A sum of squares for a Heisenberg magnet on a graph of eight sites and eight bonds

Site i has spin sᵢ and spin vector Sᵢ (ħ = 1). Enclose the lowest eigenvalue E₀ of
  (a) H = S₁·S₂ + S₂·S₃ + S₂·S₄ + S₃·S₅ + S₄·S₅ + S₄·S₆ + S₅·S₇ + S₅·S₈, with all spins 1/2
  (b) H = S₁·S₂ + 2S₂·S₃ + 2S₂·S₄ + S₃·S₅ + S₄·S₅ + S₄·S₆ + 2S₅·S₇ + 2S₅·S₈, with all spins 1/2

Bounds are rounded outwards (lower ones down, upper ones up). Percentages come from the rounded numbers as printed.

(a) The aim is to write the energy as a constant plus squares A†A, whose means cannot be negative. Write [i j] for 4Sᵢ·Sⱼ. For spins ½, [i j]² = 3 − 2[i j] and [i j][j k] + [j k][i j] = 2[i k]. H is unchanged by the site permutation (7 8). Average the ground state over the group that this generates, and write ≃ between operators that then have equal means. Let K = 4H ≃ [1 2] + [2 3] + [2 4] + [3 5] + [4 5] + [4 6] + 2[5 7], and take
  A₁ = 9 + [2 4] + [4 5] + 3[4 6]
    A₁² = 114 + 16[2 4] + 16[4 5] + 36[4 6] + 2[2 5] + 6[2 6] + 6[5 6]
  A₂ = 11 + 2[3 5] + [4 5] + 2[5 7] + 2[5 8]
    A₂² = 160 + 36[3 5] + 20[4 5] + 36[5 7] + 36[5 8] + 4[3 4] + 8[3 7] + 8[3 8] + 4[4 7] + 4[4 8] + 8[7 8] ≃ 160 + 36[3 5] + 20[4 5] + 72[5 7] + 4[3 4] + 16[3 7] + 8[4 7] + 8[7 8]
  A₃ = 8 + 2[1 2] + 2[2 3] + [2 4]
    A₃² = 91 + 24[1 2] + 24[2 3] + 14[2 4] + 8[1 3] + 4[1 4] + 4[3 4]
Let W = 2A₁² + 2A₂² + 3A₃², and compare it with the energy term by term:
operator | coefficient in W | in 72K
[1 2] | 3·24 = 72 | 72
[2 3] | 3·24 = 72 | 72
[2 4] | 2·16 + 3·14 = 74 | 72
[3 5] | 2·36 = 72 | 72
[4 5] | 2·16 + 2·20 = 72 | 72
[4 6] | 2·36 = 72 | 72
[5 7] | 2·72 = 144 | 144
[2 5] | 2·2 = 4 | 0
[2 6] | 2·6 = 12 | 0
[5 6] | 2·6 = 12 | 0
[3 4] | 2·4 + 3·4 = 20 | 0
[3 7] | 2·16 = 32 | 0
[4 7] | 2·8 = 16 | 0
[7 8] | 2·8 = 16 | 0
[1 3] | 3·8 = 24 | 0
[1 4] | 3·4 = 12 | 0
1 | 2·114 + 2·160 + 3·91 = 821 | 0
So 72K ≃ W − 821 − 2[2 4] − 4[2 5] − 12[2 6] − 12[5 6] − 20[3 4] − 32[3 7] − 16[4 7] − 16[7 8] − 24[1 3] − 12[1 4]. As ⟨W⟩ ≥ 0 and each bracket is −3 or 1, 4E₀ ≥ (−821 − 2 − 4 − 12 − 12 − 20 − 32 − 16 − 16 − 24 − 12)/72 = −971/72 ≥ −13.4862.

For an upper bound, take the state with
  S₂ and S₁ + S₃ (spin 1) coupled to spin 1/2 up, with scalar product −1 and ⟨S₁ᶻ⟩ = ⟨S₃ᶻ⟩ = 1/3, ⟨S₂ᶻ⟩ = −1/6
  S₇ + S₈ (spin 1) and S₅ coupled to spin 1/2 up, with scalar product −1 and ⟨S₅ᶻ⟩ = −1/6, ⟨S₇ᶻ⟩ = ⟨S₈ᶻ⟩ = 1/3
  the singlet S₄·S₆ = −3/4
In a group of sites at its largest spin p, Sᵢ acts as sᵢ/p times the group's spin, and an inner bond gives sᵢsⱼ. The moments follow from a rule: if spins p and q are coupled to total spin S with Sᶻ = S, the first has the mean z component [S(S+1) + p(p+1) − q(q+1)]/(2S + 2). A bond between separate factors of the state gives ⟨Sᵢᶻ⟩⟨Sⱼᶻ⟩. This gives ⟨H⟩ = −1/2 − 1/2 + (1/3)·(−1/6) − 3/4 − 1/2 − 1/2 = −101/36 ≤ −2.8055.

Hence −3.3716 ≤ E₀ ≤ −2.8055, a gap of 20% of the trial energy's depth below the spectrum's mean (at 0). Numerically (uncertified) E₀ ≈ −3.1911, so the upper bound has 68% of the slack.

(b) Average as before. Let K = 4H ≃ [1 2] + 2[2 3] + 2[2 4] + [3 5] + [4 5] + [4 6] + 4[5 7], and take
  A₁ = 4 + [2 4] + [4 6]
    A₁² = 22 + 6[2 4] + 6[4 6] + 2[2 6]
  A₂ = 2[3 4] − 2[3 5] − 5[3 7]
    A₂² = 99 − 8[3 4] − 8[4 5] − 20[4 7] − 8[3 5] + 20[5 7] − 50[3 7]
  A₃ = 9 + [3 5] + [4 5] + 2[5 7] + 2[5 8]
    A₃² = 111 + 16[3 5] + 16[4 5] + 28[5 7] + 28[5 8] + 2[3 4] + 4[3 7] + 4[3 8] + 4[4 7] + 4[4 8] + 8[7 8] ≃ 111 + 16[3 5] + 16[4 5] + 56[5 7] + 2[3 4] + 8[3 7] + 8[4 7] + 8[7 8]
  A₄ = 7 + [1 2] + 2[2 3] + [2 4]
    A₄² = 67 + 12[1 2] + 20[2 3] + 12[2 4] + 4[1 3] + 2[1 4] + 4[3 4]
Let W = 20A₁² + A₂² + 8A₃² + 10A₄²:
operator | in W | in 120K
[1 2] | 10·12 = 120 | 120
[2 3] | 10·20 = 200 | 240
[2 4] | 20·6 + 10·12 = 240 | 240
[3 5] | −8 + 8·16 = 120 | 120
[4 5] | −8 + 8·16 = 120 | 120
[4 6] | 20·6 = 120 | 120
[5 7] | 20 + 8·56 = 468 | 480
[2 6] | 20·2 = 40 | 0
[3 4] | −8 + 8·2 + 10·4 = 48 | 0
[4 7] | −20 + 8·8 = 44 | 0
[3 7] | −50 + 8·8 = 14 | 0
[7 8] | 8·8 = 64 | 0
[1 3] | 10·4 = 40 | 0
[1 4] | 10·2 = 20 | 0
1 | 20·22 + 99 + 8·111 + 10·67 = 2097 | 0
So 120K ≃ W − 2097 + 40[2 3] + 12[5 7] − 40[2 6] − 48[3 4] − 44[4 7] − 14[3 7] − 64[7 8] − 40[1 3] − 20[1 4]. Thus 4E₀ ≥ (−2097 − 120 − 36 − 40 − 48 − 44 − 14 − 64 − 40 − 20)/120 = −21.025.

For an upper bound, take the state with
  S₁ + S₃ + S₄ (spin 3/2) and S₂ + S₆ (spin 1) coupled to spin 1/2 up, with scalar product −5/2 and ⟨S₁ᶻ⟩ = ⟨S₃ᶻ⟩ = ⟨S₄ᶻ⟩ = 5/18, ⟨S₂ᶻ⟩ = ⟨S₆ᶻ⟩ = −1/6
  S₇ + S₈ (spin 1) and S₅ coupled to spin 1/2 up, with scalar product −1 and ⟨S₅ᶻ⟩ = −1/6, ⟨S₇ᶻ⟩ = ⟨S₈ᶻ⟩ = 1/3
This gives ⟨H⟩ = −5/12 + 2·(−5/12) + 2·(−5/12) + (5/18)·(−1/6) + (5/18)·(−1/6) − 5/12 + 2·(−1/2) + 2·(−1/2) = −124/27 ≤ −4.5925.

Hence −5.2563 ≤ E₀ ≤ −4.5925, a gap of 14% of the trial energy's depth below the spectrum's mean (at 0). Numerically E₀ ≈ −4.9057, so the lower bound has 53% of the slack.